Freezing one spin at a time: a lower bound for an acyclic C₁₃H₁₅ cation in the Hubbard model

The neutral parent is C₁₃H₁₅, with the SMILES [CH2]C(=C)C(=C)C=C(C=C)C=C([CH2])[CH2]. Its 13 carbons, numbered in that order, have one π orbital each, and the 12 bonds are 1–2–3, 4–5, 6–7–8–9, 10–11–12, 2–4, 4–6, 7–10 and 11–13. The Hamiltonian is H = −t Σ hᵢⱼ + U Σ nᵢ↑nᵢ↓, where hᵢⱼ = Σσ (c†ᵢσ cⱼσ + h.c.) hops along a bond. Here t = 1 and U = 1, so energies are in units of t.

We bound E₀, the lowest energy of this finite lattice model with 12 π electrons, from below using only 13×13 matrices.

Bounds are rounded outwards (lower ones down, upper ones up), unless marked “about”. Gaps and percentages come from the printed numbers.

The Hückel levels are ±2.185, ±1.895, ±1.509, ±1, ±0.599 and 0 (three times), so 12 free electrons leave an open shell, with two in the three orbitals at 0. Minimizing the one-body part and the interaction separately gives about −14.38. From above, the best determinant found, with Sᶻ = 1, gives −11.857 and a matrix-product state of bond dimension 200 gives E₀ ≤ −12.074, a correlation energy of 0.217.

Every multiplet has a state with six electrons of each spin. Write H = H↑ + H↓, where H↑ has the up spins' one-body terms and half of the interaction. The down electrons don't move in H↑ (a Falicov–Kimball model), so its minimum is found by freezing them on six atoms, raising those by 0.5, and filling the lowest six levels. H↓ has the same minimum. There are 1,716 patterns, in 918 symmetry classes, and all were bounded in interval arithmetic in 0.07 s. These are the lowest eight and the highest two. A bond is cut if just one of its ends holds a frozen electron.

frozen on | equivalent patterns | bonds cut | moving electrons there | energy ≥
{5, 6, 8, 10, 12, 13} | 1 | 9 | 1.57 | −6.2982
{2, 5, 6, 10, 12, 13} | 1 | 10 | 1.60 | −6.2898
{5, 6, 9, 10, 12, 13} | 1 | 8 | 1.64 | −6.2783
{1, 3, 4, 9, 12, 13} | 1 | 8 | 1.64 | −6.2603
{1, 3, 7, 9, 12, 13} | 1 | 8 | 1.66 | −6.2558
{1, 3, 5, 6, 8, 10} | 1 | 9 | 1.67 | −6.2555
{1, 3, 4, 8, 12, 13} | 1 | 9 | 1.67 | −6.2542
{5, 6, 10, 11, 12, 13} | 1 | 4 | 1.76 | −6.2486
{2, 4, 6, 7, 8, 9} | 1 | 4 | not unique | −5.8404
{2, 4, 7, 8, 9, 11} | 1 | 9 | not unique | −5.7787

With {5, 6, 8, 10, 12, 13} frozen, the filled levels are −2.029, −1.743, −1.301, −0.824, −0.401 and 0, and the next is 0.500. Before rounding, the filled levels add up to the table's first energy, so E₀ ≥ 2×(−6.2982) = −12.5964. That closes 77% of the distance from −14.38 to the upper bound and leaves 241% of the correlation energy.

Nothing yet makes the frozen and the moving electrons share one density, as the two spins do at Sᶻ = 0 in any multiplet. Adding Σ wᵢ(nᵢ↑ − nᵢ↓) to H↑ and subtracting it from H↓ leaves H unchanged, and keeps the halves mirror images. A moving electron now pays wᵢ and a frozen one −wᵢ. The table gives mean densities per spin and atom for the pattern above, each rounded on its own, and tuned values of w, with w₁ = 0.

equivalent atoms | frozen | moving | trial state | w
1, 3 | 0 | 0.76 | 0.50 | 0
2 | 0 | 0.50 | 0.50 | 0.09
4 | 0 | 0.59 | 0.48 | 0.09
5 | 1 | 0.26 | 0.39 | 0.02
6 | 1 | 0.29 | 0.38 | 0.03
7 | 0 | 0.59 | 0.48 | 0.09
8 | 1 | 0.39 | 0.50 | 0.08
9 | 0 | 0.65 | 0.49 | 0.07
10 | 1 | 0.28 | 0.38 | 0.03
11 | 0 | 0.58 | 0.49 | 0.09
12, 13 | 1 | 0.17 | 0.47 | −0.01

lowest patterns now | bonds cut | filled levels' sum ≥ | Σw over the pattern | energy ≥
{1, 3, 4, 7, 9, 12} | 10 | −5.9234 | 0.24 | −6.1634
{2, 4, 8, 10, 12, 13} | 10 | −5.8932 | 0.27 | −6.1632
{2, 4, 7, 10, 12, 13} | 9 | −5.8813 | 0.28 | −6.1613
{2, 4, 9, 10, 12, 13} | 9 | −5.9002 | 0.26 | −6.1602
{2, 6, 8, 10, 12, 13} | 11 | −5.9493 | 0.21 | −6.1593
{1, 3, 4, 7, 11, 12} | 10 | −5.8983 | 0.26 | −6.1583

So E₀ ≥ 2×(−6.1634) = −12.3268, and the gap shrinks by 52%, to 116% of the correlation energy. For other U and electron numbers N the same steps give:

U | N | a lowest pattern at w = 0 | bonds cut | E₀ ≥ | with tuned w | E₀ ≤ (determinant)
−4 | 12 | {1, 3, 4, 7, 9, 11} | 12 | −31.871 | −31.664 | −29.536
0.5 | 12 | {5, 6, 8, 10, 12, 13} | 9 | −13.432 | −13.300 | −13.103
2 | 12 | {5, 6, 8, 10, 12, 13} | 9 | −11.212 | −10.768 | −9.541
4 | 12 | {5, 6, 8, 10, 12, 13} | 9 | −9.274 | −8.648 | −6.385
8 | 12 | {5, 6, 8, 10, 12, 13} | 9 | −7.178 | −6.552 | −3.981
16 | 12 | {5, 6, 8, 10, 12, 13} | 9 | −5.530 | −5.139 | −2.856
1 | 10 | {1, 3, 10, 12, 13} | 6 | −13.258 | −12.572 | −12.302
1 | 14 | {1, 2, 3, 4, 7, 9, 11} | 9 | −11.597 | −11.327 | −10.857